Is there a gap in a weighted Motzkin chain?

Each site of an infinite chain has the states |0⟩, |u⟩, |d⟩, and H = Σhᵢ, where hᵢ acts on 2 consecutive sites as P₁ + P₂ + P₃, with orthogonal projectors on
P₁: |0u⟩ − 3|u0⟩
P₂: |d0⟩ − 3|0d⟩
P₃: 2|00⟩ − |ud⟩
Bound Δ, the infimum of the positive spectrum over all finite defects and domain walls between zero-energy states.

All bounds are rounded outwards (lower ones down, upper ones up). The percentage width comes from the printed bounds.

The moves conserve the count N(u) − N(d). Up to period 3, the repeating patterns on which no term acts are u and d.

Upper bounds. H maps a finite defect in such patterns only to other shapes and positions of it, and any positive level among these is at least Δ (z is the Bloch phase per step, tried at ±1). A search of hundreds of defects for low levels gave these examples:
- …uuu 0 uuu… only hops, in steps of 1. On it 10H = 10 − 3z − 3z⁻¹. At z = 1 this is 2/5.
- …uuu d uuu… reaches more than 1000 shapes. Keeping 3, 10, 40, 200, 1000 of them, always adding the narrowest neighbour (widths up to 3, 10, 40, 200, 1000), and minimizing ⟨H²⟩/⟨H⟩, which ignores zero modes, gives Δ ≤ 0.106, 0.0930, 0.0930, 0.0930, 0.0930, the last at z = 1.

On 3 sites, h₁+h₂ splits the strings on which it acts into connected classes:
000 0ud u0d ud0: [[16,−4,0,−4], [−4,3,−3,0], [0,−3,18,−3], [−4,0,−3,3]]/10, eigenvalues 0, 3/10, 17/10, 2
00u 0u0 u00 uud udu (and 1 more with this spectrum): [[9,−3,0,0,−4], [−3,10,−3,0,0], [0,−3,17,−4,0], [0,0,−4,2,0], [−4,0,0,0,2]]/10, characteristic polynomial x(2500x⁴ − 10000x³ + 12775x² − 5550x + 419), eigenvalues 0, 0.0946, 0.735, 1.27, 1.91
0uu u0u uu0 (and 1 more with this spectrum): [[1,−3,0], [−3,10,−3], [0,−3,9]]/10, eigenvalues 0, 7/10, 13/10
0du d0u du0: [[9,−3,0], [−3,2,−3], [0,−3,9]]/10, eigenvalues 0, 9/10, 11/10

Lower bounds. Let εₘ be the least nonzero level of m consecutive terms with open ends. Terms more than 1 apart commute, so their products are ≥ 0, and ‖h‖ ≤ 1. Squaring the block and adding its translates, as Knabe did, then gives Δ ≥ (mεₘ − 1)/(m − 1), which no length below makes positive. More flexibly, a semidefinite program makes Σᵢⱼhᵢhⱼ/(m − |i − j|) − γΣhᵢ/m + Y⊗1 − 1⊗Y ≥ 0 on the block, where Y acts on the excited states of m − 1 terms, within each class of strings that they connect. Over all translates Y cancels and only distant products are missing, so H² ≥ γH and Δ ≥ γ.
m | largest matrix | εₘ ≥ | in the class of | unknowns in Y | γ | seconds
2 | 5 | 0.0946 | 00u | 3 | fails (≈ −0.60) | 0.02
3 | 12 | 0.0776 | 000u | 35 | fails (≈ −0.033) | 0.02
4 | 30 | 0.0784 | 000uu | 300 | 0.0572 | 0.1
5 | 76 | 0.0747 | 00000u | 2394 | 0.0669 | 4
6 | 196 | 0.0751 | 000000u | – | not run | 0.2

What mattered at m = 4. Each version of that inequality is limited by a worst block state (uncertified), whose products at distance 0, 1, … add up to about the best γ, in units of its energy. With Y = 0 it has 16, 34, 34, 16% of its energy on successive terms (averaged over degenerate states), whereas Y forces equal shares.
version | % of its energy in the leading parts of h | products by distance | γ
Y = 0 | P₃: 43, P₁: 29, P₂: 29 (100% in all before rounding) | 1.000, −1.209, ≈0, ≈0 | none
no products beyond distance 1 | P₃: 44, P₁: 28, P₂: 28 | 1.000, −1.308 | none
full | P₃: 38.8, P₁: 30.6, P₂: 30.6 | 1.0000, −1.0425, 0.0984, 0.0013 | 0.0572

So 0.0669 ≤ Δ ≤ 0.0930, a width of 28% of the upper bound.